Ground-state positivity for six Pauli strings on four qubits

Each site has a spin ½ with Pauli matrices X, Y, Z, and a string is a product of these. Without a trial state, bound ⟨O⟩ from below in every ground state, for
  (a) H = −Z₄ + 3X₁Y₂ + 3X₃Z₄ + X₁X₂X₃ − Z₂X₃X₄ + 3X₂X₃Z₄
    O = −X₁Y₂
  (b) H = −Z₄ − 2X₁Y₂ + 2X₃Z₄ + X₁X₂X₃ − Z₂X₃X₄ − 2X₂X₃Z₄
    O = Z₂X₃X₄
  (c) H = −Z₄ + 3X₁Y₂ + 3X₃Z₄ + X₁X₂X₃ − 3Z₂X₃X₄ − 4X₂X₃Z₄
    O = X₂X₃Z₄

Lower bounds are rounded down. Percentages come from the rounded numbers as printed.

(a) No operator A can lower a ground state's energy E₀, so ⟨A†[H, A]⟩ = ⟨A†(H − E₀)A⟩ ≥ 0. Write Re for the Hermitian part. Squares have nonnegative means in any state. A commutator with H has mean 0 in any eigenstate. Take
  A₁ = 2X₂X₃Z₄ + iX₁Z₂X₃Z₄
    [H, A₁] = −12iX₁Z₂X₃Z₄ − 6X₂X₃Z₄ + 2Y₂Z₄ − 2X₁Y₄ + 6X₁Y₂
    Re(A₁†[H, A₁]) = −24 − 30X₁Y₂ − 2X₁X₂X₃ + 2Z₂X₃X₄ − 6X₂X₃Z₄
  A₂ = 1 + X₁X₂X₃ − Z₂X₃X₄ + iX₁Z₂X₃Z₄
    A₂†A₂ = 4 + 2X₁X₂X₃ − 2Z₂X₃X₄ + 2Y₂Z₄ − 2X₁Y₄
  i[H, X₁Z₂X₃Z₄]/2 = −3X₂X₃Z₄ + Y₂Z₄ − X₁Y₄ + 3X₁Y₂, whose mean is 0
Let W = Re(A₁†[H, A₁]) + A₂†A₂ − 2(i[H, X₁Z₂X₃Z₄]/2), and compare it with O term by term:
operator | coefficient in W | in 36·O
X₁Y₂ | −30 − 2·3 = −36 | −36
X₁X₂X₃ | −2 + 2 = 0 | 0
Z₂X₃X₄ | 2 − 2 = 0 | 0
X₂X₃Z₄ | −6 − 2·(−3) = 0 | 0
Y₂Z₄ | 2 − 2 = 0 | 0
X₁Y₄ | −2 − 2·(−1) = 0 | 0
1 | −24 + 4 = −20 | 0
So 36·O = W + 20. As ⟨W⟩ ≥ 0, ⟨O⟩ ≥ 5/9 ≥ 0.5555.

Numerically (uncertified) the mean is 0.591, of which the bound proves 94%.

(b) Take
  A₁ = 6Z₄ − iZ₂X₃Y₄
    [H, A₁] = 2Z₂X₃X₄ − 4X₁X₂X₃Y₄ − 4Z₂X₄ − 2X₁Y₂Y₄ + 12iZ₂X₃Y₄ − 2Z₄
    Re(A₁†[H, A₁]) = −24 + 2Z₄ + 4X₁Y₂ − 4X₃Z₄ − 2X₁X₂X₃ + 74Z₂X₃X₄
  A₂ = 1 − 2Z₂X₃X₄ − 2iX₁X₂X₃X₄ − iX₁Y₂X₄
    A₂†A₂ = 10 − 4Z₂X₃X₄ − 8X₁Y₂ + 4X₁X₂X₃
Let W = 2Re(A₁†[H, A₁]) + A₂†A₂:
operator | in W | in 144·O
Z₂X₃X₄ | 2·74 − 4 = 144 | 144
Z₄ | 2·2 = 4 | 0
X₁Y₂ | 2·4 − 8 = 0 | 0
X₃Z₄ | 2·(−4) = −8 | 0
X₁X₂X₃ | 2·(−2) + 4 = 0 | 0
1 | 2·(−24) + 10 = −38 | 0
So 144·O = W + 38 − 4Z₄ + 8X₃Z₄. As ⟨W⟩ ≥ 0 and no string's mean exceeds 1 in size, ⟨O⟩ ≥ (38 − 4 − 8)/144 = 13/72 ≥ 0.1805.

Numerically the mean is 0.209, of which the bound proves 86%.

(c) Take
  A₁ = 8Z₂ − 11iY₂X₃Z₄
    [H, A₁] = 48iX₁X₂ − 16iX₁Y₂X₃ + 22X₁Z₂Z₄ + 64iY₂X₃Z₄ − 88Z₂
    Re(A₁†[H, A₁]) = −1408 − 384X₁Y₂ − 370X₁X₂X₃ + 352X₁Z₄ + 1480X₂X₃Z₄
  A₂ = 9 − 6X₂X₃Z₄ + 8X₁Y₂ + 4X₁X₂X₃ + 4iX₁Z₂X₃Z₄ − 2X₁Z₄
    A₂†A₂ = 217 − 188X₂X₃Z₄ + 96X₁Y₂ + 96X₁X₂X₃ − 84X₁Z₄
Let W = Re(A₁†[H, A₁]) + 4A₂†A₂:
operator | in W | in 728·O
X₂X₃Z₄ | 1480 + 4·(−188) = 728 | 728
X₁Y₂ | −384 + 4·96 = 0 | 0
X₁X₂X₃ | −370 + 4·96 = 14 | 0
X₁Z₄ | 352 + 4·(−84) = 16 | 0
1 | −1408 + 4·217 = −540 | 0
So 728·O = W + 540 − 14X₁X₂X₃ − 16X₁Z₄. Thus ⟨O⟩ ≥ (540 − 14 − 16)/728 = 255/364 ≥ 0.7005.

Numerically the mean is 0.881, of which the bound proves 80%.